The second S° level of three bosons on a centre of charge 10, by projecting the repulsion

Three identical spinless bosons of unit mass and charge −1 move around a fixed charge Z = 10. In the continuum and in atomic units, H = Σᵢ(pᵢ²/2 − 10/rᵢ) + Σᵢ<ⱼ 1/rᵢⱼ. The sector S° has L = 0 and odd parity, with multiplets at E₁ ≤ E₂ ≤ …. Enclose E₂.

Bounds and ranges are rounded outwards (lower ends down, upper ends up), with the blocks' levels rounded down. The shares kept and each step's gap come from the printed numbers.

Without repulsion the orbitals lie at −50/n², and S° begins with 2p3p4p and 2p3d4d at −21.1806; 2p3p5p and 2p3d5d at −20.0556. So E₂ ≥ −21.1806. As Z → ∞ the second level becomes 94.5% 2p3d4d and 5.5% 2p3p4p. The hydrogenic Slater integrals of 2p3d4d, in units of Z, are F⁰ = 207677/1953125, F² = 14502/390625, G¹ = 0.03737, G³ = 0.02180 for 2p3d; F⁰ = 14233/236196, F² = 773/59049, G¹ = 19120/1594323, G³ = 3920/531441 for 2p4d; F⁰ = 0.05330, F² = 0.01800, F⁴ = 0.009452, G⁰ = 0.005230, G² = 0.007196, G⁴ = 0.005864 for 3d4d.

For a projector P on pair functions, Cauchy–Schwarz gives 1/r₁₂ ≥ P(P r₁₂ P)⁻¹P (Bazley). With a single function this replaces ⟨1/r₁₂⟩ by 1/⟨r₁₂⟩. At Z = 10 the three pairs of 2p3d4d S° are:
pair | number | ⟨1/r₁₂⟩ | ⟨r₁₂⟩ | share kept
2p3d D° | 1 | F⁰ − F²/5 − G¹/5 + 3G³/35 = 0.9330 | 1.215 | 88%
2p4d D° | 1 | F⁰ − F²/5 − G¹/5 + 3G³/35 = 0.5587 | 2.179 | 82%
3d4d Pᵉ | 1 | F⁰ + F²/7 − 4F⁴/21 − G⁰ − G²/7 + 4G⁴/21 = 0.4893 | 2.364 | 86%
Summed over pairs, that keeps 1.70 of a repulsion of 1.98. With 2p3p4p mixed in, the first-order repulsion is 0.19964Z = 2.00.

Let P cover all pairs from 2p–4p, 3d–4d, so that a boson outside this set feels no repulsion. Lower all omitted orbitals of each l to the first of them, written for instance ≥5p (Fox). This comparison Hamiltonian splits into blocks. The inner block, with all three in the set, has four states, starting at −19.6214 and −19.3948. The others have infinitely degenerate levels. Here are the lowest few, one for each symmetry of the core, which is named by its largest component:
2p3p Pᵉ + ≥5p: −17.3066 − 50/25 ≥ −19.3066
2p3d D° + ≥5d: −17.1998 − 50/25 ≥ −19.1998
2p + ≥4f, ≥4f: −12.5000 − 50/16 − 50/16 ≥ −18.7500
3d4d Fᵉ + ≥4f: −8.2638 − 50/16 ≥ −11.3888
No such block undercuts −19.3948, so E₂ ≥ −19.3948.

Next we add hydrogenic shells or compact orbitals r^(l+j) exp(−6r), j = 0, 1, …, whose one-boson levels are also replaced by lower bounds. Compact (1,1) means one s and one p in all. At each step E₂ lies above the lesser of the two block columns, and below full CI in the same orbitals, all verified in interval arithmetic. Gaps are relative to 1.8963, the best CI energy's rise above −21.1806, and times leave out the integrals and the other moves.
step | added | states | inner block's second level | lowest other block | CI | gap | seconds | other moves tried, and their gaps
1 | 2p–4p, 3d–4d | 4 | −19.3948 | Pᵉ + ≥5p at −19.3066 | −19.1873 | 11% | 0.02 | –
2 | 5p, 5d | 16 | −19.3767 | 2p + ≥4f, ≥4f at −18.7500 | −19.2660 | 5.8% | 0.02 | compact (1,1): 11%
3 | 6p, 6d | 40 | −19.3694 | 2p + ≥4f, ≥4f at −18.7500 | −19.2717 | 5.2% | 0.02 | compact (1,1): 5.6%
4 | 7p, 7d | 80 | −19.3657 | 2p + ≥4f, ≥4f at −18.7500 | −19.2736 | 4.9% | 0.02 | compact (1,1): 4.9%
5 | compact (1,1) | 105 | −19.3620 | 2p + ≥4f, ≥4f at −18.7500 | −19.2739 | 4.6% | 0.02 | 8p, 8d: 4.7%
6 | compact (2,2,1) | 176 | −19.3372 | 2p + ≥4f, ≥4f at −18.7500 | −19.2766 | 3.2% | 0.04 | 8p, 8d: 4.5%
7 | compact (3,3,2,1) | 294 | −19.3135 | 2p + ≥4f, ≥4f at −18.7500 | −19.2801 | 1.8% | 0.09 | 8p, 8d: 3.1%; 4f: 2.8%
8 | 4f | 324 | −19.3002 | Pᵉ + ≥8p at −18.0468 | −19.2808 | 1.0% | 0.08 | compact (5,4,3,2): 1.3%; 8p, 8d: 1.7%
9 | compact (5,4,3,2) | 515 | −19.2928 | Pᵉ + ≥8p at −18.0456 | −19.2828 | 0.53% | 0.07 | 8p, 8d: 0.99%; 5f: 0.80%
10 | compact (7,6,5,4,3) | 1316 | −19.2868 | Pᵉ + ≥8p at −18.0452 | −19.2842 | 0.14% | 0.1 | 8p, 8d: 0.51%; 5f: 0.45%
11 | 5f | 1464 | −19.2867 | Pᵉ + ≥8p at −18.0452 | −19.2843 | 0.13% | 0.1 | 8p, 8d: 0.14%
Thus −19.2867 ≤ E₂ ≤ −19.2843, from step 11.

These diagnostics are uncertified, and use unrounded values. The last CI state's repulsion of 1.79 comes mainly from the pair symmetries below. The fourth column is the share that the projection misses in each step's own CI state. The last is how far the second inner level, whichever state that then is, falls if this symmetry's repulsion is dropped.
symmetry | pairs | repulsion | missed at steps 1–11 | fall
D° | 1.88 | 1.28 | 10%, 5.8%, 5.2%, 4.9%, 4.7%, 2.5%, 0.67%, 0.36%, 0.26%, 0.060%, 0.060% | 0.442
Pᵉ | 1.11 | 0.509 | 11%, 5.4%, 5.0%, 4.9%, 4.6%, 4.2%, 4.1%, 2.0%, 0.92%, 0.28%, 0.28% | 0.769
In all 0.0022 is missed, 65% of it in Pᵉ pairs, against a last gap of 0.0024. Traces aside, the CI state (in brackets, the inner block's) has 1.115 (1.114) p and 1.884 (1.885) d bosons, and in unscreened orbitals it includes 87.5% (87.5%) 2p3d4d, 6.0% (5.9%) 2p3d5d, 5.1% (5.1%) 2p3p4p and 0.62% (0.61%) 2p3p5p.

Only a core of unnatural parity couples with a free boson to S°. The S° continuum starts at the lowest Pᵉ level of two bosons, which a separate calculation puts in [−17.2637, −17.2636]. So E₂ is bound by 2.0206 to 2.0231. Step 11's other eigenvalues put E₁ in [−19.5329, −19.5324]. With the inner block's next level in place of its second, the lower bound on E₃ first clears −19.2843 at step 2, with −18.7500, and reaches −18.6690 at step 10, which proves E₃ − E₂ ≥ 0.6153.

Beyond first order, Δ = E₂ + (61/288)Z² − 0.19964Z lies in [−0.1026, −0.1001]. Projection and CI at other charges give:
Z = 6 (2p–7p, 3d–7d, 4f–5f + 25 compact): E₂ in [−6.5302, −6.5289], Δ in [−0.1031, −0.1017]
Z = 18 (2p–7p, 3d–7d, 4f–5f + 25 compact): E₂ in [−65.1353, −65.1307], Δ in [−0.1039, −0.0992]